A rational local energy for a cosh-type well on the line

(a) A particle on the line has H = −d²/dx² + V with V = (1/4) cosh⁴x (ħ²/2m = 1). E₀ is its lowest energy. Bound E₀ by Barta's inequality, with a polynomial factor in the positive function, and by a trial state.
(b) As in (a), with V = (1/2) cosh⁴x.
(c) As in (a), with V = cosh⁴x.

Bounds are rounded outwards (lower ones down, upper ones up). Gaps and percentages come from the rounded numbers as printed.

(a) The ground state has no node, so work among even states. Put y = sech²x ∈ (0, 1], so that y′ = −2y tanh x, tanh²x = 1 − y and V = 1/(4y²).

If ψ > 0 and U = Hψ/ψ, the energy of any gψ is ∫ψ²(g′² + Ug²), so E₀ ≥ inf U.

Take ψ = φ = sech x. Then
  ψ′/φ = −tanh x
  ψ″/φ = 1 − 2y
  U = 1/(4y²) − 1 + 2y
  y²(U − 7/8) = 1/4 − 15y²/8 + 2y³ = (y − 5/8)²(5/8 + 2y) + 3/512 ≥ 0
so E₀ ≥ 7/8 > 0.87.

Take ψ = (1 − y/5)φ with φ = (sech x)^(7/5). Then
  ψ′/φ = (17y/25 − 7/5) tanh x
  ψ″/φ = 49/25 − 709y/125 + 374y²/125
  U = (1/(4y²) − 1/(20y) − 49/25 + 709y/125 − 374y²/125)/(1 − y/5)
  y²(5 − y)(U − 27/25) = 5/4 − y/4 − 76y²/5 + 736y³/25 − 374y⁴/25 = (y − 7/12)²[(1 − y)(223/75 + 374y/25) + 391/600] + (1/4)(y − 1/4)² + 1/1152 + 137y/5400 ≥ 0
so E₀ ≥ 27/25 = 1.08.

Upper bound. The mean energy of any trial state is at least E₀. The state ψ = (sech x)^a has ⟨yⁿ⁺¹⟩/⟨yⁿ⟩ = 2(a + n)/(2a + 2n + 1), and kinetic energy a²/(2a + 1). So ⟨H⟩ = a²/(2a + 1) + (2a − 1)(2a − 3)/(16(a − 1)(a − 2)), which has a minimum near a = 2.64, and a = 3 gives E₀ ≤ 9/7 + 15/32 = 393/224 < 1.76.

A more flexible state does better. Take ψ = (1 − y/2)φ with φ = sech³x, so that ψ′/φ = (5y/2 − 3) tanh x. Averaging over the normalized φ², ⟨yⁿ⁺¹⟩/⟨yⁿ⟩ = 2(n + 3)/(2n + 7), so ⟨1/y²⟩ = 15/8, ⟨1/y⟩ = 5/4, ⟨y⟩ = 6/7, ⟨y²⟩ = 16/21 and ⟨y³⟩ = 160/231. Then
  norm = ⟨1 − y + y²/4⟩ = 1 − 6/7 + 4/21 = 1/3
  kinetic = ⟨9 − 24y + 85y²/4 − 25y³/4⟩ = 9 − 144/7 + 340/21 − 1000/231 = 67/231
  potential = ⟨1/(4y²) − 1/(4y) + 1/16⟩ = 15/32 − 5/16 + 1/16 = 7/32
and E₀ ≤ (67/231 + 7/32)/(1/3) = 3761/2464 < 1.53.

So 1.08 ≤ E₀ ≤ 1.53, a gap of 38% of the zero-point energy (1.19). Numerically (uncertified) E₀ ≈ 1.439. On the same scale the lower bounds 0.87 and 1.08 miss it by 48% and 30%, and the upper bounds 1.76 and 1.53 by 27% and 7.6%.

(b) Put y = sech²x ∈ (0, 1], so that y′ = −2y tanh x, tanh²x = 1 − y and V = 1/(2y²).

Take ψ = φ = sech x. Then
  ψ′/φ = −tanh x
  ψ″/φ = 1 − 2y
  U = 1/(2y²) − 1 + 2y
  y²(U − 11/8) = 1/2 − 19y²/8 + 2y³ = (y − 4/5)²(29/40 + 2y) + (1/10)(y − 3/5)² ≥ 0
so E₀ ≥ 11/8 = 1.375.

Take ψ = (1 − y/3)φ with φ = (sech x)^(13/6). Then
  ψ′/φ = (25y/18 − 13/6) tanh x
  ψ″/φ = 169/36 − 683y/54 + 775y²/108
  U = (1/(2y²) − 1/(6y) − 169/36 + 683y/54 − 775y²/108)/(1 − y/3)
  y²(3 − y)(U − 5/3) = 3/2 − y/2 − 229y²/12 + 713y³/18 − 775y⁴/36 = (1 − y)[(y − 1/2)²(13/9 + 775y/36) + 2(y − 3/4)² + 1/72 + y/16] ≥ 0
so E₀ ≥ 5/3 > 1.666.

Take ψ = (1 − 4y/5 + y²/4)φ with φ = (sech x)^(14/5). Then
  ψ′/φ = (−14/5 + 96y/25 − 17y²/10) tanh x
  ψ″/φ = 196/25 − 3634y/125 + 4229y²/125 − 663y³/50
  U = (1/(2y²) − 2/(5y) − 1543/200 + 3634y/125 − 4229y²/125 + 663y³/50)/(1 − 4y/5 + y²/4)
  y²(20 − 16y + 5y²)(U − 9/5) = 10 − 8y − 1903y²/10 + 15256y³/25 − 17141y⁴/25 + 1326y⁵/5 = (y − 1/2)²[(y − 7/8)²(2183/50 + 1326y/5) + (497/128 − 2511y/800)] + (y − 313/400)² + 9631/160000 ≥ 0
so E₀ ≥ 9/5 = 1.8.

Upper bound. The state ψ = (sech x)^a has ⟨yⁿ⁺¹⟩/⟨yⁿ⟩ = 2(a + n)/(2a + 2n + 1), and kinetic energy a²/(2a + 1). So ⟨H⟩ = a²/(2a + 1) + (2a − 1)(2a − 3)/(8(a − 1)(a − 2)), which has a minimum near a = 2.91, and a = 3 gives E₀ ≤ 9/7 + 15/16 = 249/112 < 2.224.

A more flexible state does better. Take ψ = (1 − 2y/3)φ with φ = sech⁴x, so that ψ′/φ = (4y − 4) tanh x. Averaging over the normalized φ², ⟨yⁿ⁺¹⟩/⟨yⁿ⟩ = 2(n + 4)/(2n + 9), so ⟨1/y²⟩ = 35/24, ⟨1/y⟩ = 7/6, ⟨y⟩ = 8/9, ⟨y²⟩ = 80/99 and ⟨y³⟩ = 320/429. Then
  norm = ⟨1 − 4y/3 + 4y²/9⟩ = 1 − 32/27 + 320/891 = 155/891
  kinetic = ⟨16 − 48y + 48y² − 16y³⟩ = 16 − 128/3 + 1280/33 − 5120/429 = 80/429
  potential = ⟨1/(2y²) − 2/(3y) + 2/9⟩ = 35/48 − 7/9 + 2/9 = 25/144
and E₀ ≤ (80/429 + 25/144)/(155/891) = 13347/6448 < 2.070.

So 1.800 ≤ E₀ ≤ 2.070, a gap of 18% of the zero-point energy (1.51). Numerically (uncertified) E₀ ≈ 2.0080. On the same scale the lower bounds 1.375, 1.666 and 1.800 miss it by 42%, 23% and 14%, and the upper bounds 2.224 and 2.070 by 14% and 4.1%.

(c) Put y = sech²x ∈ (0, 1], so that y′ = −2y tanh x, tanh²x = 1 − y and V = 1/y².

Take ψ = φ = sech²x. Then
  ψ′/φ = −2 tanh x
  ψ″/φ = 4 − 6y
  U = 1/y² − 4 + 6y
  y²(U − 11/5) = 1 − 31y²/5 + 6y³ = (y − 2/3)²(1 + 6y) + (4/5)(y − 5/6)² ≥ 0
so E₀ ≥ 11/5 = 2.2.

Take ψ = (1 − y/3)φ with φ = (sech x)^(8/3). Then
  ψ′/φ = (14y/9 − 8/3) tanh x
  ψ″/φ = 64/9 − 460y/27 + 238y²/27
  U = (1/y² − 1/(3y) − 64/9 + 460y/27 − 238y²/27)/(1 − y/3)
  y²(3 − y)(U − 8/3) = 3 − y − 88y²/3 + 484y³/9 − 238y⁴/9 = (1 − y)[(y − 13/20)²(317/45 + 238y/9) + (427/18000 − 3y/200)] ≥ 0
so E₀ ≥ 8/3 > 2.666.

Upper bound. The state ψ = (sech x)^a has ⟨yⁿ⁺¹⟩/⟨yⁿ⟩ = 2(a + n)/(2a + 2n + 1), and kinetic energy a²/(2a + 1). So ⟨H⟩ = a²/(2a + 1) + (2a − 1)(2a − 3)/(4(a − 1)(a − 2)), which has a minimum near a = 3.30, and a = 3 gives E₀ ≤ 9/7 + 15/8 = 177/56 < 3.161.

A more flexible state does better. Take ψ = (1 − y/2)φ with φ = sech⁴x, so that ψ′/φ = (3y − 4) tanh x. Averaging over the normalized φ², ⟨yⁿ⁺¹⟩/⟨yⁿ⟩ = 2(n + 4)/(2n + 9), so ⟨1/y²⟩ = 35/24, ⟨1/y⟩ = 7/6, ⟨y⟩ = 8/9, ⟨y²⟩ = 80/99 and ⟨y³⟩ = 320/429. Then
  norm = ⟨1 − y + y²/4⟩ = 1 − 8/9 + 20/99 = 31/99
  kinetic = ⟨16 − 40y + 33y² − 9y³⟩ = 16 − 320/9 + 80/3 − 960/143 = 512/1287
  potential = ⟨1/y² − 1/y + 1/4⟩ = 35/24 − 7/6 + 1/4 = 13/24
and E₀ ≤ (512/1287 + 13/24)/(31/99) = 9673/3224 < 3.001.

So 2.666 ≤ E₀ ≤ 3.001, a gap of 17% of the zero-point energy (1.95). Numerically (uncertified) E₀ ≈ 2.9454. On the same scale the lower bounds 2.200 and 2.666 miss it by 38% and 14%, and the upper bounds 3.161 and 3.001 by 11% and 2.9%.